Quantum energy of scalar vibrations on the honeycomb lattice with two types of bond at T = 1/8

The infinite honeycomb lattice has sites A and B in each cell (r₁,r₂). With a bare letter meaning cell 0, the bonds of type 1 are the translates of A–B and A–B(−1,0); those of type 2 are the translates of A–B(0,−1). Each site has one displacement u, with mass 1. Bonds have energy ½κ(u − u′)², with κ = 1 on type 1 and 2 on type 2. With ħ and Boltzmann's constant 1, bound W, the excess of the quantum over the classical mean energy per mode.

Bounds are rounded outwards (lower ones down, upper ones up), and the gaps between them come from the printed numbers.

W is the mean of g = T(y coth y − 1), y = 4√x, over the eigenvalues x = ω² of D, the matrix of force constants. As a sum of 2Tx/(x + ν²) over Matsubara frequencies ν, g(x) has derivatives of alternating sign. The largest absolute row sum of D is 8, so x ≤ 8.

Summing the squares in a row of Dᵏ gives the diagonal of D²ᵏ.
D²: 4² + 2² + 2×1² = 22; D⁴: 22² + 16² + 2×8² + 4×2² + 2×1² = 886; D⁶: 136² + 112² + 2×59² + 4×24² + 2×12² + 5×4² + 2×2² + 2×1² = 40684; D⁸: 886² + 768² + 2×432² + 4×220² + 2×116² + 5×64² + 2×32² + 2×16² + 2×8² + 8×4² + 2×1² = 1991878.

For k = 0, 1, …, the moments mₖ = ⟨xᵏ⟩ begin 1, 4, 22, 136, 886, 5944, 40684, 282832. The means of (8 − x)xᵏ begin 4, 10, 40, 202, 1144, 6868.

A Gauss, Radau or Lobatto rule replaces the spectrum by a few weighted nodes with the same moments up to order K, fixing none, one or both ends of x's range as nodes. The others are the roots of a polynomial that is orthogonal under the weight which vanishes at those ends. The rule integrates a Hermite interpolant of g, whose remainder has one sign, so rules with a node at 0 give lower bounds and the others upper bounds.
K = 1: Lobatto gives (1/2) g(0) + (1/2) g(8), so W ≥ 0.644.
   Gauss gives g(4), so W ≤ 0.876.
K = 2: Radau gives (3/11) g(0) + (8/11) g(11/2), so W ≥ 0.761.
   Radau gives (8/11) g(5/2) + (3/11) g(8) ≈ 0.484 + 0.352, so W ≤ 0.836.
K = 3: Lobatto gives (3/16) g(0) + (5/8) g(4) + (3/16) g(8) ≈ 0 + 0.5469 + 0.2417, so W ≥ 0.788.
   Gauss, from the roots of x² − 8x + 10, gives 0.5000 g(4 − √6) + 0.5000 g(4 + √6) ≈ 0.2488 + 0.5724, so W ≤ 0.822.
K = 4: Radau, from the roots of 5x² − 46x + 83, gives (9/83) g(0) + 0.4695 g((23 − √114)/5) + 0.4221 g((23 + √114)/5) ≈ 0 + 0.3098 + 0.4950, so W ≥ 0.804.
   Radau, from the roots of 5x² − 34x + 35, gives 0.4221 g((17 − √114)/5) + 0.4695 g((17 + √114)/5) + (9/83) g(8) ≈ 0.185 + 0.494 + 0.140, so W ≤ 0.819.
K = 5: Lobatto, from the roots of 5x² − 40x + 59, gives (9/118) g(0) + 0.42373 g((20 − √105)/5) + 0.42373 g((20 + √105)/5) + (9/118) g(8) ≈ 0 + 0.2429 + 0.4681 + 0.0983, so W ≥ 0.8093.
   Gauss, from the roots of x³ − 12x² + 39x − 28, gives (1/3) g(1) + (1/3) g(4) + (1/3) g(7) ≈ 0.1251 + 0.2917 + 0.3993, so W ≤ 0.8161.
K = 6: Radau, from the roots of 42x³ − 589x² + 2420x − 2587, gives (153/2587) g(0) + 0.3853 g(1.661) + 0.3127 g(5.121) + 0.24286 g(7.2421) ≈ 0 + 0.2001 + 0.3147 + 0.2964, so W ≥ 0.8112.
   Radau, from the roots of 42x³ − 419x² + 1060x − 581, gives 0.2429 g(0.7579) + 0.3127 g(2.879) + 0.3853 g(6.339) + (153/2587) g(8) ≈ 0.0756 + 0.2262 + 0.4369 + 0.0762, so W ≤ 0.8149.

Gaps are relative to the last row's midpoint, W ≈ 0.813, and some odd K are skipped.
K | W ≥ | W ≤ | gap/W
6 | 0.8112 | 0.8149 | 0.46%
7 | 0.8121 | 0.8143 | 0.27%
8 | 0.8128 | 0.8140 | 0.15%
10 | 0.81328 | 0.81364 | 0.044%
12 | 0.81342 | 0.81354 | 0.015%
14 | 0.813465 | 0.813504 | 0.0048%
16 | 0.813479 | 0.813493 | 0.0017%
18 | 0.8134842 | 0.8134885 | 0.00053%
20 | 0.8134857 | 0.8134872 | 0.00018%
These rules and 20 exact moments took 0.1 s. The Wigner–Kirkwood series begins 8/3 − 704/45 + 139264/945 − 7258112/4725 ≈ −1402, with growing terms. Over a range of T, K = 8 gives:
T | W ≥ | W ≤
1/2 | 0.510019 | 0.510020
1/4 | 0.696828 | 0.696877
1/8 | 0.8128 | 0.8140
1/16 | 0.8729 | 0.8761
1/32 | 0.9029 | 0.9073

The derivatives of √x and ln x alternate too, so the K = 20 rules put the zero-point energy per mode at 0.93700 ≤ ⟨ω⟩/2 ≤ 0.93750. For the classical free energy T⟨ln(ω/T)⟩ they give only the upper bound 0.3265, since the lower rule has a node at ω = 0.